Ising model on the hexagonal lattice of chains, with J₁, J₂, J₄, J₅ and h

The infinite hexagonal lattice of chains consists of the integer points (x, y, z), with metric R² = 3x² + 3xy + 3y² + 2z². Each site has a spin σ = ±1, and H = Σ J σᵢσⱼ − Σ h σᵢ, counting each pair once, with couplings labelled by symmetry class.

class | R² | example | pairs per site
1 | 2 | (0,0,0) to (0,0,1) | 1
2 | 3 | (0,0,0) to (1,0,0) | 3
4 | 8 | (0,0,0) to (0,0,2) | 1
5 | 9 | (0,0,0) to (1,1,0) | 3

Bound the ground-state energy per site, E₀, for (J₁, J₂, J₄, J₅, h) = (4, 2, 1, 1, 12), (−6, 2, 4, 2, 13), (3, 1, 1, 1, 13), (−3, 1, 1, 1, 6), (4, 1, 1, −1, 2) and (4, 3, −2, −1, 11).

With spatial averages M = ⟨σ⟩ and C = ⟨σᵢσⱼ⟩, the energy per site is E = J₁C₁ + 3J₂C₂ + J₄C₄ + 3J₅C₅ − hM. An inequality that holds in every state of a small cluster can be averaged over all the cluster's symmetry images. That makes it a linear constraint on these moments in any configuration, periodic or not. Below, a, b, c, … are the values on a cluster's sites, in order, and brackets give the classes of their pairs. Each step adds a constraint that the last optimum violates, and minimizes E again. The steps were picked from a wider search, with the final certificate known.

For (4, 2, 1, 1, 12), E = −12M + 4C₁ + 6C₂ + C₄ + 3C₅. Term by term, E ≥ −26 at the moments (M, C₁, C₂, C₄, C₅) = (1, −1, −1, −1, −1).
On the pair a (0,0,0), b (1,0,0) [in class 2], L₁ = ⟨(1−a)(1−b)⟩ = 1 − 2M + C₂ ≥ 0. It was −2 at the last optimum; now linear programming gives E ≥ −14 at (1, −1, 1, −1, −1).
On (0,0,0), (0,0,2) [in class 4], L₂ = ⟨(1−a)(1−b)⟩ = 1 − 2M + C₄ ≥ 0. It was −2, but (0, −1, −1, −1, −1) still reaches −14.
On the straight row a (0,0,0), b (0,0,1), c (0,0,2) [ab, bc in class 1; ac in 4], ⟨(a+b+c)²⟩ = 3 + 4C₁ + 2C₄ ≥ 1, as the sum is odd, so L₃ = 1 + 2C₁ + C₄ ≥ 0. It was −2; now E ≥ −12 at (1, −1, 1, 1, −1).
On (0,0,0), (0,0,1) [in class 1], L₄ = ⟨(1−a)(1−b)⟩ = 1 − 2M + C₁ ≥ 0. It was −2, but (0, −1, −1, 1, −1) still reaches −12.
On (2,0,0), (0,1,0), (1,2,0) [all pairs in class 5], (a+b+c)² ≥ 1 gives L₅ = 1 + 3C₅ ≥ 0. It was −2; now E ≥ −10 at (0, −1, −1, 1, −1/3).
On (0,0,0), (1,0,0), (0,1,0) [all pairs in class 2], (a+b+c)² ≥ 1 gives L₆ = 1 + 3C₂ ≥ 0. It was −2; now E ≥ −26/3 at (1/3, −1/3, −1/3, −1/3, −1/3).
On the rhombus a (0,0,0), b (1,0,0), c (0,1,0), d (1,1,0) [ab, ac, bc, bd, cd in 2; ad in 5], ⟨(a+b+c+d−1)²⟩ = 5 − 8M + 10C₂ + 2C₅ ≥ 1, so L₇ = 2 − 4M + 5C₂ + C₅ ≥ 0. It was −4/3; now E ≥ −106/15 at (1/3, −1/3, −1/15, −1/3, −1/3).
On the centred triangle a (1,−1,0), b (−1,0,0), c (0,0,0), d (0,1,0) [ac, bc, cd in 2; ab, ad, bd in 5], ⟨(a+b+c+d−1)²⟩ = 5 − 8M + 6C₂ + 6C₅ ≥ 1, so L₈ = 2 − 4M + 3C₂ + 3C₅ ≥ 0. It was −8/15; now E ≥ −20/3 at (1/3, −1/3, −1/9, −1/3, −1/9).
The certificate is E + 20/3 = (1/3)L₂ + (2/3)L₃ + (8/3)L₄ + (3/4)L₇ + (3/4)L₈, in which no term is negative. From above, a search of periodic cells suggests σ = −1 only at (0,0,0), (0,1,0), (1,1,1), (1,0,2), with periods (2,0,0), (0,2,0), (0,0,3) (12-site cell). Per cell 8 of 12, 20 of 36, 8 of 12 and 20 of 36 pairs are antiparallel, which matches the optimum, so E₀ = −20/3.
Relative to the ordering energy (a uniformly random configuration’s energy minus this one’s), 20/3, the gap went 290%, 110%, 110%, 80%, 80%, 50%, 30%, 6.0%, 0, and dropping one constraint reopens it to 5.0% (L₂), 20% (L₃), 50% (L₄), 10% (L₇) or 6.0% (L₈). For general couplings the multipliers are (4J₄ + h − 2J₁ − 2J₂ − 2J₅)/6 on L₂, (2J₁ + 2J₂ + 2J₄ + 2J₅ − h)/6 on L₃, (J₁ − 2J₂ − 2J₄ − 2J₅ + h)/3 on L₄, (3J₂ − 3J₅)/4 on L₇ and (5J₅ − J₂)/4 on L₈. Varying h alone, the proof holds for 10 ≤ h ≤ 16. Below 10 the structure is beaten by σ = −1 only where y + z ≡ 0 mod 2 (2-site cell), with moments (0, −1, −1/3, 1, −1/3). Above 16 it is beaten by σ = −1 only at (0,0,0), (0,1,1), with periods (1,0,2), (−1,0,2), (0,2,0) (8-site cell), with moments (1/2, 0, 0, 0, 0).

For (−6, 2, 4, 2, 13), E = −13M − 6C₁ + 6C₂ + 4C₄ + 6C₅. With L₁ to L₈, E ≥ −14 at (0, 1, −1/3, −1, −1/3).
On the sites of L₃, (a−b+c)² ≥ 1 gives L₉ = 1 − 2C₁ + C₄ ≥ 0. It was −2; now E ≥ −11 at (1, 1, 1, 1, −1/3).
On (0,0,0), (1,1,0) [in class 5], L₁₀ = ⟨(1−a)(1−b)⟩ = 1 − 2M + C₅ ≥ 0. It was −4/3; now E ≥ −19/2 at (1/2, 1/2, 0, 0, 0).
The certificate is E + 19/2 = L₂ + (9/16)L₇ + (17/16)L₈ + 3L₉ + (9/4)L₁₀. Take σ = −1 only at (0,0,0), (1,0,1), with periods (1,0,2), (−1,0,2), (0,2,0) (8-site cell). Per cell 2 of 8, 12 of 24, 4 of 8 and 12 of 24 pairs are antiparallel, which matches the optimum, so E₀ = −19/2.
Relative to the ordering energy, 19/2, the gap went 47%, 16%, 0, and dropping one constraint reopens it to 11% (L₂), 6.0% (L₈), 47% (L₉) or 16% (L₁₀). Dropping just L₇ costs nothing. The simpler choice of σ = −1 only at (0,0,0), with periods (0,0,1), (2,0,0), (0,2,0) (4-site cell) has moments (1/2, 1, 0, 1, 0), so the certificate's nonzero term is L₂ = 1, and it lies 1 above the lower bound.

For (3, 1, 1, 1, 13), E = −13M + 3C₁ + 3C₂ + C₄ + 3C₅. With L₁ to L₁₀, E ≥ −13/2 at (1/2, 0, 0, 0, 0).
The certificate is E + 13/2 = L₂ + 3L₄ + (3/16)L₇ + (11/16)L₈ + (3/4)L₁₀. Take σ = −1 only at (0,0,0), (0,1,1), with periods (1,0,2), (−1,0,2), (0,2,0) (8-site cell). Per cell 4 of 8, 12 of 24, 4 of 8 and 12 of 24 pairs are antiparallel, which matches the optimum, so E₀ = −13/2.
Relative to the ordering energy, 13/2, dropping one constraint reopens the gap to 15% (L₂), 38% (L₄), 5.6% (L₈) or 7.7% (L₁₀). Dropping just L₇ costs nothing. As C₂ = (1/8)L₇ + (1/8)L₈ − (1/2)L₁₀, any configuration within ε of E₀ has −(2/3)ε ≤ C₂ ≤ (2/3)ε.

For (−3, 1, 1, 1, 6), E = −6M − 3C₁ + 3C₂ + C₄ + 3C₅. With L₁ to L₁₀, E ≥ −5 at (1/2, 1, 0, 1, 0).
The certificate is E + 5 = (3/8)L₇ + (3/8)L₈ + L₉ + (3/2)L₁₀ + (1 − C₁). Take σ = −1 only at (0,0,0), with periods (0,0,1), (2,0,0), (0,2,0) (4-site cell). Per cell 0 of 4, 6 of 12, 0 of 4 and 6 of 12 pairs are antiparallel, which matches the optimum, so E₀ = −5.
Relative to the ordering energy, 5, dropping one constraint reopens the gap to 4.0% (L₈), 20% (L₉) or 20% (L₁₀). Dropping just L₇ costs nothing. For general couplings the multipliers are (6J₂ − 18J₅ + 3h)/16 on L₇, (6J₂ + 30J₅ − 5h)/16 on L₈, J₄ on L₉, (3h − 6J₂ − 6J₅)/4 on L₁₀ and −J₁ − 2J₄ on (1 − C₁). Varying h alone, the proof holds for 4 ≤ h ≤ 36/5. Below 4 the structure is beaten by σ = −1 only where y ≡ 0 mod 2 (2-site cell), with moments (0, 1, −1/3, 1, −1/3).

For (4, 1, 1, −1, 2), E = −2M + 4C₁ + 3C₂ + C₄ − 3C₅. With L₁ to L₁₀, E ≥ −7 at (0, −1, −1/3, 1, 1).
The certificate is E + 7 = L₃ + L₄ + L₆ + (1 + C₁) + 3(1 − C₅). Take σ = −1 only where 2x − 2y + 3z ≡ 0, 1, 2 mod 6 (6-site cell). Per cell 6 of 6, 12 of 18, 0 of 6 and 0 of 18 pairs are antiparallel, which matches the optimum, so E₀ = −7.
Relative to the ordering energy, 7, dropping one constraint reopens the gap to 29% (L₃), 9.5% (L₄) or 14% (L₆). The simpler choice of σ = −1 only where x − y − z ≡ 0 mod 3 (3-site cell) has moments (1/3, −1/3, −1/3, −1/3, 1), so the certificate's nonzero term is 1 + C₁ = 2/3, and it lies 2/3 above the lower bound.

For (4, 3, −2, −1, 11), E = −11M + 4C₁ + 9C₂ − 2C₄ − 3C₅. With L₁ to L₁₀, E ≥ −13 at (1/3, −1/3, −1/3, 1, 1).
The certificate is E + 13 = (3/2)L₁ + 4L₄ + (5/2)L₆ + 2(1 − C₄) + 3(1 − C₅). Take σ = −1 only where 2x − 2y + 3z ≡ 0, 1 mod 6 (6-site cell). Per cell 4 of 6, 12 of 18, 0 of 6 and 0 of 18 pairs are antiparallel, which matches the optimum, so E₀ = −13.
Relative to the ordering energy, 13, dropping one constraint reopens the gap to 21% (L₄) or 11% (L₆). Dropping just L₁ costs nothing. As C₁ = −1/3 − L₁ + L₄ + (1/3)L₆, any configuration within ε of E₀ has −1/3 − (2/3)ε ≤ C₁ ≤ −1/3 + (1/4)ε.

The searches whose results were kept took 0.6 s.